Is the CCSD density matrix that of any state? HAlO with Al–O at 3.2 Å, (6e, 6o)

The model geometry is linear, with these bond lengths in Å: Al–O 1.60; Al–H 1.57. From there Al–O is set to 3.2 Å, the pieces moving rigidly. H is the Coulomb Hamiltonian of 6 electrons in the 6 natural orbitals of a ¹A₁ CASSCF/cc-pVDZ solution, with 8 inner orbitals (6 a₁, 1 b₁, 1 b₂) kept full. This finite model is defined by its integrals in double precision, and its lower bounds say nothing about the continuum.

Orbitals (C2v labels; main atomic weights):
1 (b₁), 2 (b₂): O 2pπ
3 (a₁): σ(Al–O); O 2p 47%, Al 3s 28%
4 (a₁): σ*(Al–O); O 2p 53%, Al 3s 26%
5 (b₁), 6 (b₂): Al 3pπ

The determinant Φ with occupations |222000⟩ lies at −316.9357 hartree. E is H's lowest singlet eigenvalue, in millihartree (mEh) from there, and −E will be called the correlation energy. Which positivity conditions do the CCSD moments break, and does that take the CCSD energy below E?

Energy bounds are rounded outwards (lower ones down, upper ones up), and the Hartree–Fock, MP2, CCSD and CCSD(T) energies towards E. The bounds' gaps, and the percentages that follow, come from the printed numbers.

⟨H⟩ is linear in the one- and two-electron density matrices (the moments), so its minimum under conditions that every state obeys is a lower bound, here certified in interval arithmetic. The minimizing moments are called the optimum. With annihilators a, occupations n = a†a and their total N, ⟨B†B⟩ ≥ 0 for any linear combination B of monomials aa (D), a†a† (Q) or a†a (G). For aaa (T1) or a†aa (T2), the three-electron terms cancel in ⟨B†B + BB†⟩ ≥ 0. The moments are spin-invariant, and obey the sum rules ⟨X(N − 6)⟩ = ⟨XS_z⟩ = 0 for X = 1 or a†a.

Full CI (55 ¹A₁ functions) gives a state Ψ with the leading weights |222000⟩ 0.320, |121110⟩ 0.092, |211101⟩ 0.092, |122010⟩ 0.088, |212001⟩ 0.088, |220200⟩ 0.058. Another singlet lies only about 12 mEh higher, so an optimum may resemble a mixture of states more than Ψ. Ψ proves E ≤ −270.07 and is numerically exact, so a lower bound's gap to that is its own slack. MP2, CCSD (iterated from the CISD amplitudes) and CCSD(T) are floating-point values for the same H, on the restricted Hartree–Fock solution that Φ relaxes to. Its HOMO–LUMO gap is 0.34 hartree. In mEh from Φ, it lies at −187.16, MP2 at −197.70, CCSD at −272.60 and CCSD(T) at −274.94. Counted from Hartree–Fock, as is usual, the correlation energy would be only 82.91 mEh, and the shares of −E below would be 3.3 times as large.

The CCSD moments are symmetrized matrix elements between its left (Λ) and right states. They obey the sum rules and give its energy, but since the two states differ, squares need not be positive. Like the optima, they are uncertified. In this selection, n with no arrow counts both spins, and S is an orbital's spin.
rounded mean of | Ψ | CCSD | DQG+T1+T2 | DQG
n₁, n₂ | 1.610 | 1.673 | 1.634 | 1.664
n₃ | 1.362 | 1.526 | 1.396 | 1.473
n₄ | 0.654 | 0.520 | 0.631 | 0.590
n₅, n₆ | 0.382 | 0.304 | 0.353 | 0.305
a†₄↑a†₄↓a₃↓a₃↑ | −0.335 | −0.259 | −0.332 | −0.327
a†₅↑a†₅↓a₁↓a₁↑ | −0.058 | −0.035 | −0.065 | −0.079
a†₄↑a†₄↓a₁↓a₁↑ | −0.038 | −0.092 | −0.038 | −0.091
S₁·S₅ | −0.157 | −0.148 | −0.154 | −0.120
S₁·S₃ | −0.072 | −0.108 | −0.065 | −0.070

An eigenvalue is the least value of a condition's mean square over B with coefficients of norm 1. For the CCSD moments:
condition | eigenvalue | its operator B
D | −0.058 | 0.45 a₅↓a₃↑ + 0.45 a₅↑a₃↓ + 0.44 a₅↓a₄↑ + 0.44 a₅↑a₄↓ − 0.28 a₄↓a₁↑ + …
Q | −0.060 | 0.63 a†₁↑a†₄↑ − 0.60 a†₁↑a†₃↑ − 0.41 a†₃↑a†₅↑ − 0.26 a†₄↑a†₅↑
G | −0.13 | 0.46 a†₃↑a₄↑ + 0.46 a†₃↓a₄↓ + 0.30 a†₁↑a₅↑ + 0.30 a†₁↓a₅↓ − 0.30 a†₂↑a₆↑ + …
T1 | −0.12 | 0.63 a₄↓a₄↑a₁↑ − 0.47 a₅↑a₄↑a₃↓ + 0.38 a₅↑a₄↓a₄↑ + 0.35 a₅↑a₄↓a₃↑ + 0.16 a₄↑a₃↓a₁↑ + …
T2 | −0.26 | 0.33 n₃↑a₄↑ − 0.33 n₄↑a₃↑ − 0.33 a†₃↓a₄↓a₃↑ − 0.25 a†₁↓a₅↓a₃↑ + 0.25 a†₂↓a₆↓a₃↑ + …

CCSD violates D, for example on orbitals 5, 6 [Al 3pπ]. For B = a₆↑a₅↑, B†B = n₅↑n₆↑ has the mean 0.027 in Ψ, but −0.008 in CCSD.

CCSD violates Q, for example on orbitals 1, 2 [O 2pπ]. For B = a†₁↑a†₂↑, B†B = (1−n₁↑)(1−n₂↑) = 1 − n₁↑ − n₂↑ + n₁↑n₂↑ has the mean 0.027 in Ψ, but −0.008 in CCSD.

CCSD violates G, for example on orbitals 1 [O 2pπ], 3 [σ(Al–O)], 4 [σ*(Al–O)] and 5 [Al 3pπ]. Take B₁ = a†₄↑a₁↓, B₂ = a†₃↑a₁↓ and B₃ = a†₄↑a₅↓.
rounded mean of | Ψ | CCSD
B₁†B₁ = n₁↓(1−n₄↑) = n₁↓ − n₁↓n₄↑ | 0.559 | 0.669
B₂†B₂ = n₁↓(1−n₃↑) = n₁↓ − n₁↓n₃↑ | 0.214 | 0.133
B₃†B₃ = (1−n₄↑)n₅↓ = n₅↓ − n₄↑n₅↓ | 0.086 | 0.048
B₁†B₂ = −n₁↓a†₃↑a₄↑ | 0.040 | −0.012
B₁†B₃ = (1 − n₄↑)a†₁↓a₅↓ | 0.031 | 0.164
B₂†B₃ = a†₁↓a₃↑a†₄↑a₅↓ = a†₁↓a†₄↑a₅↓a₃↑ | 0.011 | 0.076
For B = B₁ + B₂ − 3B₃, the last column gives ⟨B†B⟩ = 0.669 + 0.133 + 9×0.048 − 2×0.012 − 6×0.164 − 6×0.076 = −0.230, against 1.375 in Ψ.

CCSD violates T1, for example on orbitals 1 [O 2pπ], 3 [σ(Al–O)], 4 [σ*(Al–O)] and 5 [Al 3pπ]. Take B₁ = a₅↑a₄↓a₄↑, B₂ = a₄↓a₄↑a₁↑ and B₃ = a₅↑a₄↑a₃↓ (braces are anticommutators).
rounded mean of | Ψ | CCSD
{B₁†, B₁} = n₄↑n₄↓n₅↑ + (1−n₄↑)(1−n₄↓)(1−n₅↑) = 1 − n₄↑ − n₄↓ − n₅↑ + n₄↑n₄↓ + n₄↑n₅↑ + n₄↓n₅↑ | 0.544 | 0.602
{B₂†, B₂} = n₁↑n₄↑n₄↓ + (1−n₁↑)(1−n₄↑)(1−n₄↓) | 0.249 | 0.133
{B₃†, B₃} = n₃↓n₄↑n₅↑ + (1−n₃↓)(1−n₄↑)(1−n₅↑) | 0.026 | 0.028
{B₁†, B₂} = [n₄↑n₄↓ − (1−n₄↑)(1−n₄↓)]a†₅↑a₁↑ = −(1 − n₄↑ − n₄↓)a†₅↑a₁↑ | −0.056 | −0.194
{B₁†, B₃} = −[n₄↑n₅↑ − (1−n₄↑)(1−n₅↑)]a†₄↓a₃↓ = (1 − n₄↑ − n₅↑)a†₄↓a₃↓ | −0.008 | 0.072
{B₂†, B₃} = [n₄↑ + (1−n₄↑)]a†₁↑a†₄↓a₅↑a₃↓ = a†₁↑a†₄↓a₅↑a₃↓ | 0.011 | 0.076
For B = B₁ + 2B₂ − 2B₃, the last column gives ⟨B†B + BB†⟩ = 0.602 + 4×0.133 + 4×0.028 − 4×0.194 − 4×0.072 − 8×0.076 = −0.426, against 1.364 in Ψ.

CCSD violates T2, for example on orbitals 1 [O 2pπ], 3 [σ(Al–O)], 4 [σ*(Al–O)] and 5, 6 [Al 3pπ]. Take B₁ = a†₁↓a₆↑a₄↑, B₂ = a†₅↓a₆↑a₄↑ and B₃ = a†₁↓a₆↑a₃↑.
rounded mean of | Ψ | CCSD
{B₁†, B₁} = (1−n₁↓)n₄↑n₆↑ + n₁↓(1−n₄↑)(1−n₆↑) = n₁↓ − n₁↓n₄↑ − n₁↓n₆↑ + n₄↑n₆↑ | 0.453 | 0.542
{B₂†, B₂} = n₄↑(1−n₅↓)n₆↑ + (1−n₄↑)n₅↓(1−n₆↑) | 0.116 | 0.088
{B₃†, B₃} = (1−n₁↓)n₃↑n₆↑ + n₁↓(1−n₃↑)(1−n₆↑) | 0.154 | 0.061
{B₁†, B₂} = −[n₄↑n₆↑ − (1−n₄↑)(1−n₆↑)]a†₅↓a₁↓ = (1 − n₄↑ − n₆↑)a†₅↓a₁↓ | 0.090 | 0.187
{B₁†, B₃} = [(1−n₁↓)n₆↑ − n₁↓(1−n₆↑)]a†₄↑a₃↑ = −(n₁↓ − n₆↑)a†₄↑a₃↑ | 0.007 | −0.044
{B₂†, B₃} = [n₆↑ + (1−n₆↑)]a†₁↓a†₄↑a₅↓a₃↑ = a†₁↓a†₄↑a₅↓a₃↑ | 0.011 | 0.076
For B = B₁ − 2B₂ + 2B₃, the last column gives ⟨B†B + BB†⟩ = 0.542 + 4×0.088 + 4×0.061 − 4×0.187 − 4×0.044 − 8×0.076 = −0.394, against 1.113 in Ψ.

The lower bounds L are:
conditions | L | gap over −E | seconds
DQ | −1685.66 | 524% | 0.07
DQG | −280.89 | 4.0% | 0.1
DQG+T1 | −277.08 | 2.6% | 0.2
DQG+T1+T2 | −273.70 | 1.3% | 0.6
Each comes with an identity ⟨H⟩ − L = a sum of squares, which holds for any moments that obey the sum rules. Split by condition, the certificates found give, in mEh:
certificate | moments | D | Q | G | T1 | T2 | rounding | ⟨H⟩ − L
DQ | Ψ | 712.87 | 702.72 | – | – | – | 0.00 | 1415.59
DQ | CCSD | 707.44 | 705.62 | – | – | – | 0.00 | 1413.06
DQG | Ψ | 0.95 | 1.36 | 8.51 | – | – | 0.00 | 10.82
DQG | CCSD | 0.46 | 0.19 | 7.64 | – | – | 0.00 | 8.29
DQG+T1 | Ψ | 1.05 | 0.52 | 3.04 | 2.40 | – | 0.00 | 7.01
DQG+T1 | CCSD | −1.03 | −0.45 | 2.69 | 3.27 | – | 0.00 | 4.48
DQG+T1+T2 | Ψ | 0.52 | 0.04 | 0.88 | 0.03 | 2.17 | −0.01 | 3.63
DQG+T1+T2 | CCSD | −0.98 | −0.27 | 3.00 | 0.05 | −0.70 | 0.00 | 1.10

CCSD lies within the last pair of printed bounds, which do not say on which side of E it is. Only DQG+T1+T2 shows that CCSD(T) is below E, and puts it at least 1.24 mEh below (about 0.46% of −E). MP2 is at least 72.37 mEh above E (about 27% of −E).